Magnetization steps of spins 3/2 on a hexagonal antiprism

All 12 sites have spin s = 3/2. H = Σ J Sᵢ·Sⱼ over 24 bonds:
J = 1 on the path 1–2–…–12, 1–6, 1–7, 1–8, 2–8, 2–9, 3–9, 3–10, 4–10, 4–11, 5–11, 5–12, 6–12, 7–12
Bound the lowest energy E(S) of each total spin. With M the total Sᶻ, which M are provably the ground state's in H − hM?

Bounds on E(S) are rounded outwards (lower ones down, upper ones up). Gaps, steps and percentages come from the printed numbers.

The polarized state has E(18) = 24×2.25 = 54. A magnon Σ uᵢS⁻ᵢ lowers this by ε if εuᵢ = Σⱼ J sⱼ(uᵢ − uⱼ). Here Σⱼ J sⱼ is 6 on every site, which leads to ε(ε − 6)³(ε − 9)⁴(ε² − 9ε + 27/2)² = 0. The largest ε is 9 (4-fold). With each spin split into 2s spins 1/2, magnons are bosons whose hard cores and SᶻSᶻ repulsion (J > 0) only raise the energy, so E(18 − k) ≥ 54 − 9k, and ε is the saturation field. A mode with this ε has u = 1 on {1,3,5} and −1 on {2,4,6}, and 0 elsewhere.

For S = 10, split H − 5.75M into solvable pieces and their symmetry images, whose minima add up to a lower bound. S(A) sums the spins on the sites A, and a ⊗ b → c gives the sizes of two spins and of their sum. M′ is a piece's own M:
  0.5 S₁·S₂ − M′ is least at 3/2 ⊗ 3/2 → 1: 0.5×(−2.75) − 1×1 = −2.375 [12 images]
  0.25 S(1,2,8)² − 1.25M′ is least at spin 3/2: 0.25×3.75 − 1.25×(3/2) = −0.9375 [12 images]
Bonds in several pieces get their full J: 2×0.5 = 1 on 1–2, 1–7 (and bonds equivalent by symmetry). The pieces' fields total 3×1.25 + 2×1 = 5.75 on every site. Subtract the squares' s(s+1) terms, 33.75. The sum is −12×2.375 − 12×0.9375 − 33.75 = −73.5, so at M = S, E(S) ≥ −73.5 + 5.75S.

A moment bound minimizes ⟨H⟩ requiring only ⟨O†O⟩ ≥ 0 for spin polynomials O of a given degree (at degree 3, scalars and vectors on connected sites), and that S² acts as S(S+1) in the moments used. From degree 2 it also uses two facts about a sector's lowest state: ⟨[H, Sᵢ·Sⱼ×Sₖ]⟩ = 0, and ⟨[O, [H, O]]⟩ ≥ 0 for O = Σ c Sᵢ·Sⱼ. At S = 10 the sizes are 6 (<0.1 s), 126 (0.2 s) and 800 (1 s) moments. Certified bounds on E(S), with the pieces retuned for each S:
S | multiplets | magnons ≥ | pieces ≥ | degree 1 ≥ | degree 2 ≥ | degree 3 ≥ | trial ≤
17 | 11 | 45.000 | 44.250 | 31.499 | 44.520 | 44.825 | 45.000
16 | 66 | 36.000 | 34.500 | 22.999 | 35.548 | 35.940 | 36.065
15 | 286 | 27.000 | 24.750 | 14.999 | 27.084 | 27.576 | 27.949
14 | 989 | 18.000 | 15.000 | 7.499 | 19.131 | 19.708 | 19.990
13 | 2871 | 9.000 | 6.750 | 0.499 | 11.690 | 12.325 | 12.866
12 | 7216 | 0.000 | −1.500 | −6.001 | 4.763 | 5.428 | 5.951
11 | 16,016 | −9.000 | −8.750 | −12.001 | −1.647 | −0.978 | −0.219
10 | 31,812 | −18.000 | −16.000 | −17.501 | −7.538 | −6.887 | −6.204
9 | 57,068 | −27.000 | −21.750 | −22.501 | −12.905 | −12.288 | −11.330
8 | 93,016 | −36.000 | −27.500 | −27.001 | −17.743 | −17.169 | −16.254
7 | 138,216 | −45.000 | −33.250 | −31.001 | −22.044 | −21.511 | −20.537
6 | 187,396 | −54.000 | −39.000 | −34.501 | −25.800 | −25.292 | −24.501
5 | 231,308 | −63.000 | −42.250 | −37.501 | −29.005 | −28.507 | −27.632
4 | 258,192 | −72.000 | −45.000 | −40.001 | −31.661 | −31.168 | −30.370
3 | 256,816 | −81.000 | −47.250 | −42.001 | −33.772 | −33.279 | −32.567
2 | 220,286 | −90.000 | −49.500 | −43.501 | −35.338 | −34.849 | −34.287
1 | 149,226 | −99.000 | −49.500 | −44.501 | −36.363 | −35.879 | −35.355
0 | 52,844 | −108.000 | −49.500 | −45.001 | −36.857 | −36.366 | −36.025

Relative to the spectrum's width, about 54 + 36.025 = 90.025, the worst gaps to the trial energies are 80% for magnons (at S = 0), 17% for pieces (at S = 2), 15% for degree 1 (at S = 17), 1.7% for degree 2 (at S = 9) and 1.1% for degree 3 (at S = 7).

M = S is lowest wherever its trial energy − hS is below the lower bound − hS′ of every other spin S′. That proves these steps below saturation:
  M = 0 between h = 0 and −35.879 + 36.025 = 0.146
  M = 16 between h = 36.065 − 27.576 = 8.489 and 45 − 36.065 = 8.935
The widest of these, at 8/9 of the full M, spans 5.0% of the saturation field. The table leaves M = 1, 2, 3, 4, 5, 6, 7, 8, 9, 10, 11, 12, 13, 14, 15 and 17 undecided.